Density-matrix conditions for an acyclic C₁₁H₁₃ radical in the Hubbard model

The molecule is C₁₁H₁₃, with the SMILES [CH2]C(=C)C(=C)C=C(C=C)C=C. Its 11 carbons, numbered in that order, have one π orbital each, and the 10 bonds are 1–2–3, 4–5, 6–7–8–9, 10–11, 2–4, 4–6 and 7–10. The Hamiltonian is H = −t Σ hᵢⱼ + U Σ nᵢ↑nᵢ↓, where hᵢⱼ = Σσ (c†ᵢσ cⱼσ + h.c.) hops along a bond. Here t = 1 and U = 3, so energies are in units of t.

We bound E₀, the lowest energy of this finite lattice model with 11 π electrons and any spin, by minimizing ⟨H⟩ under conditions that every two-electron density matrix obeys. The dual solutions are verified in interval arithmetic.

Bounds are rounded outwards (lower ones down, upper ones up, after a tiny safety margin that can shift even round values). Gaps, gains and their percentages come from the printed numbers.

The Hückel levels are ±2.158, ±1.792, ±1 (twice), ±0.366 and 0, so 11 free electrons leave an open shell, with one in the orbital at 0. The best determinant found gives E₀ ≤ −5.830 and a Lanczos vector of spin 1/2 over 213,444 determinants gives E₀ ≤ −6.858, a correlation energy of 1.028.

Averaged over spin rotations and the four permutations of the atoms that preserve H, the one- and two-electron density matrices have 1645 distinct entries, which fix ⟨H⟩ and are tied by ⟨Σnᵢ⟩ = 11 and ⟨c†c(Σnᵢ − 11)⟩ = 0. Condition D asks for ⟨A†A⟩ ≥ 0 for every combination A of products cc, which gives blocks of 66 singlet and 55 triplet pairs. Alone, it lets all 55 electron pairs take the ground state of two electrons with the one-body terms divided by 10. That energy is at least −0.3978 for a singlet and −0.3950 for a triplet, so E₀ ≥ 55×(−0.3978) = −21.8790. This puts 8.15 electrons in one orbital.

Q does the same for c†c†, and G for c†c less a constant, with 121 charge and 121 spin operators. T1 and T2 ask for ⟨A†A + AA†⟩ ≥ 0 with A made of ccc or of c†cc, in which three-electron terms cancel. Here their terms lie on at most two atoms or on one of the 12 connected triples. Symmetry splits the blocks further.

conditions | largest block | seconds | E₀ ≥ | gap/correlation energy
DQ | 40 | 2.9 | −9.182 | 226%
DG | 69 | 7.7 | −7.183 | 32%
DQG | 69 | 8.5 | −7.129 | 26%
DQG + T1 | 77 | 13 | −7.025 | 16%
DQG + T2 terms within a bond | 69 | 9.8 | −7.129 | 26%
DQG + T2 terms on any two atoms | 191 | 17 | −7.001 | 14%
DQG + T1 + T2 | 239 | 24 | −6.949 | 8.9%
DQG at Sᶻ = ½, without the spin average | 137 | 120 | −7.092 | 23%

The optima found violate the missing conditions by these lowest eigenvalues, for A with a unit vector of coefficients over distinct products of spin orbitals.

optimum | Q (singlet, triplet) | G (charge, spin) | T1 (spin ½, 3/2) | T2 (spin ½, 3/2)
D | −4.4, −4.4 | −20, −37 | −3.6, −2.3 | −19, −19
DQ | imposed | −0.64, −0.64 | −0.11, −0.056 | −0.66, −0.55
DG | −0.056, −0.0089 | imposed | −0.051, −0.027 | −0.075, −0.028
DQG | imposed | imposed | −0.012, −0.025 | −0.024, −0.027
DQG + T1 | imposed | imposed | imposed | −0.041, −0.017

A most violated T2 operator at the DQG optimum has 0%, 26% and 74% of its weight on one, two and three atoms. Of the 0.180 that T1 and T2 gain together, T1 alone brings 58% and T2 within bonds 0%. Taking one block out of DQG lowers its unrounded bound by 0.272 for G's spin block, 0.111 for G's charge block, 0.048 for D's singlets and 0.048 for Q's singlets, and by under 0.001 for D's triplets or Q's triplets. Some of the uncertified optimal moments compare with the symmetry-averaged trial state's as follows.

moment | DQ | DQG | all five | trial state
⟨n₁↑n₁↓⟩ | 0.043 | 0.072 | 0.074 | 0.078
⟨n₂↑n₂↓⟩ | 0.077 | 0.137 | 0.147 | 0.149
⟨n₄↑n₄↓⟩ | 0.064 | 0.135 | 0.146 | 0.148
⟨n₅↑n₅↓⟩ | 0.064 | 0.085 | 0.091 | 0.099
⟨n₆↑n₆↓⟩ | 0.066 | 0.113 | 0.123 | 0.130
⟨h₁₂⟩ | 1.185 | 1.098 | 1.094 | 1.111
⟨h₂₄⟩ | 0.560 | 0.714 | 0.715 | 0.651
⟨h₄₅⟩ | 1.495 | 1.242 | 1.274 | 1.345
⟨h₄₆⟩ | 0.762 | 0.900 | 0.871 | 0.813
⟨h₆₇⟩ | 1.359 | 1.134 | 1.201 | 1.252
⟨S₁·S₂⟩ | −0.800 | −0.331 | −0.316 | −0.314
⟨S₂·S₄⟩ | −0.167 | −0.132 | −0.121 | −0.089
⟨S₄·S₅⟩ | −1.052 | −0.398 | −0.394 | −0.420
⟨S₄·S₆⟩ | −0.315 | −0.200 | −0.178 | −0.150
natural occupation 5 | 1.877 | 1.587 | 1.595 | 1.656
natural occupation 6 | 1.000 | 1.000 | 1.000 | 1.000
natural occupation 7 | 0.123 | 0.413 | 0.405 | 0.344

As U varies, the first three rungs give these lower bounds.

U | best determinant | trial spin | E₀ ≤ | DQ | DG | DQG | last gap/correlation energy
−4 | −25.481 | 1/2 | −26.804 | −220.001 | −28.187 | −28.096 | 98%
1 | −10.022 | 1/2 | −10.248 | −10.940 | −10.306 | −10.295 | 21%
2 | −7.599 | 1/2 | −8.340 | −9.930 | −8.528 | −8.492 | 21%
4 | −4.632 | 1/2 | −5.729 | −8.587 | −6.157 | −6.098 | 34%
8 | −2.453 | 1/2 | −3.288 | −6.996 | −3.822 | −3.780 | 59%
16 | −1.244 | 1/2 | −1.714 | −5.288 | −2.122 | −2.108 | 84%